¹²⁸Sn in the d5/2–g7/2–s1/2–d3/2–h11/2 shell model with a Gaussian force

¹²⁸Sn is modelled as 28 neutrons outside an inert ¹⁰⁰Sn core, in the finite basis of the orbits 1d5/2, 0g7/2, 2s1/2, 1d3/2 and 0h11/2 at ε = 0, 0.2, 2.4, 2.6 and 3 MeV. They interact only through the force v exp(−r₁₂²/(0.6 b)²), for oscillator orbitals of length b, with v = −48 MeV in spin singlets and 0 MeV in triplets. Bound the ground-state energy E, the lowest of 2,894 levels.

Bounds are rounded outwards (lower ones down, upper ones up). Gaps come from the printed numbers, and each set of other percentages is rounded to sum to 100%, counting any unlisted rest.

Some diagonal elements of the interaction V, in MeV:
s1/2–s1/2, J = 0: −0.86
s1/2–d3/2, J = 1, 2: 0, −0.27
s1/2–h11/2, J = 5, 6: −0.20, 0
d3/2–d3/2, J = 0, 2: −0.60, −0.15
d3/2–h11/2, J = 4…7: −0.005, −0.08, −0.01, −0.28
h11/2–h11/2, J = 0, 2, 4, 6, 8, 10: −1.10, −0.36, −0.19, −0.12, −0.09, −0.06
Between J = 0 pairs in d5/2, g7/2, s1/2, d3/2, h11/2, V ≈ [−0.91, −0.43, −0.32, −0.74, −0.53; −0.43, −0.99, −0.21, −0.35, −0.98; −0.32, −0.21, −0.86, −0.26, −0.26; −0.74, −0.35, −0.26, −0.60, −0.43; −0.53, −0.98, −0.26, −0.43, −1.10].

Average over all determinants of (d5/2)⁶ (g7/2)⁸ (s1/2)² (d3/2)⁴ (h11/2)⁸. Pair counts times means of the unrounded V are 15·(−0.2229) for d5/2–d5/2, 48·(−0.1198) for d5/2–g7/2, 12·(−0.1685) for d5/2–s1/2, 24·(−0.2195) for d5/2–d3/2, 48·(−0.0987) for d5/2–h11/2, 28·(−0.1727) for g7/2–g7/2, 16·(−0.0979) for g7/2–s1/2, 32·(−0.1062) for g7/2–d3/2, 64·(−0.1736) for g7/2–h11/2, 1·(−0.8575) for s1/2–s1/2, 8·(−0.1685) for s1/2–d3/2, 16·(−0.0897) for s1/2–h11/2, 6·(−0.2251) for d3/2–d3/2, 32·(−0.1095) for d3/2–h11/2 and 28·(−0.1381) for h11/2–h11/2. With Σε = 40.8, this centroid gives E ≤ −13.59.

H is the sum over 378 pairs of V + (ε₁ + ε₂)/27, whose lowest eigenvalues are at least −2.707 (J = 0⁺), −1.229 (J = 2⁺), −0.837 (J = 0⁺) and −0.746 (J = 4⁺). So E ≥ 378·(−2.707) ≥ −1023.25.

Minimizing ⟨H⟩ over two-body density matrices that obey necessary conditions gives a lower bound. Coupled to good angular momentum, the matrix has 160 entries. D, Q and G require ⟨O†O⟩ ≥ 0 for O = aa, a†a† and a†a, and T1 and T2 require ⟨O†O + OO†⟩ ≥ 0 for a†a†a† and a†a†a, in blocks labelled by the rank and parity of O. Where a row's optimum clearly violates a block not yet imposed, one is named.
conditions | blocks, largest size | E ≥ | gap | violated eigenvalue | time
D | 17, 9 | −1022.9899 | 44940% | G(1⁺): −28 | 40 ms
DQ | 34, 9 | −24.7673 | 399% | G(1⁺): −0.40 | 0.1 s
DG | 37, 14 | −16.1813 | 16% | Q(0⁺): −0.26 | 0.2 s
DQG | 54, 14 | −15.8628 | 1.4% | T2(9/2⁻): −0.013 | 0.4 s
+T1 | 81, 37 | −15.8628 | 1.4% | T2(9/2⁻): −0.013 | 1 s
+T2 | 112, 118 | −15.8379 | 0.30% | – | 20 s
From above, Hartree–Fock (0.5 s) gives −14.0770, seniority 0 (14 states, 20 ms) gives −15.8275 and diagonalization in the better parity sector (1,504 states, 0.7 s) gives −15.8311. So −15.8379 ≤ E ≤ −15.8311 MeV, with the lower bound from the +T2 row, whose own certificate isn't printed. Gaps to that upper bound are shares of 2.2411 MeV, the trial state's gain below the centroid.

In the trial state, the DQG certificate's squares make up its gap of 0.0317 MeV (Q 85%, G 15%). Of its 20 G blocks, these matter most. Listed, from unrounded values, are the lowest eigenvalue at the DQ optimum, the MeV lost if the block is dropped, its squares' value in the trial state, and the main transitions in its leading square.
block | eigenvalue | loss | value | transitions
(1⁺) | −0.40 | 0.27 | <0.001 | 27% g7/2→g7/2, 23% g7/2→d5/2, 17% d5/2→d5/2
(3⁺) | −0.40 | 0.019 | <0.001 | 21% g7/2→g7/2, 16% d5/2→d5/2, 12% g7/2→d5/2
(2⁻) | −0.19 | 0.018 | <0.001 | 96% h11/2→g7/2
(4⁻) | −0.34 | 0.011 | <0.001 | 40% h11/2→g7/2, 35% h11/2→d3/2, 17% h11/2→d5/2

The orbits' occupations (uncertified), and the number of pairs in the fullest J = 0 state, with I the total spin:
optimum | d5/2 | g7/2 | s1/2 | d3/2 | h11/2 | pairs | ⟨I²⟩
DQ | 5.70 | 7.56 | 1.72 | 3.43 | 9.59 | 6.68 | −196.1
DQG | 5.95 | 7.91 | 1.90 | 3.76 | 8.49 | 2.21 | 0.0
+T1 | 5.95 | 7.91 | 1.90 | 3.76 | 8.49 | 2.21 | 0.0
+T2 | 5.95 | 7.91 | 1.90 | 3.76 | 8.48 | 2.23 | 0.1
Hartree–Fock | 6.00 | 8.00 | 2.00 | 4.00 | 8.00 | 1.00 | 20.0
seniority 0 | 5.95 | 7.91 | 1.90 | 3.76 | 8.49 | 2.24 | 0
diagonalization | 5.95 | 7.91 | 1.90 | 3.76 | 8.48 | 2.24 | 0

The lowest level of each of these spins, with the same H, has these two lower bounds and upper bound:
I | DQG | +T2 | E ≤
0 | −15.87 | −15.84 | −15.83
2 | −15.84 | −15.80 | −14.76
4 | −15.77 | −15.69 | −14.54
6 | −15.67 | −15.50 | −14.46
8 | −15.51 | −15.23 | −14.42
10 | −15.27 | −14.89 | −14.39
Above the I = 0 level, I = 2 lies at 0.03 to 1.08, I = 4 lies at 0.14 to 1.30 and I = 6 lies at 0.33 to 1.38 MeV, and I = 8 and 10 lie above it too.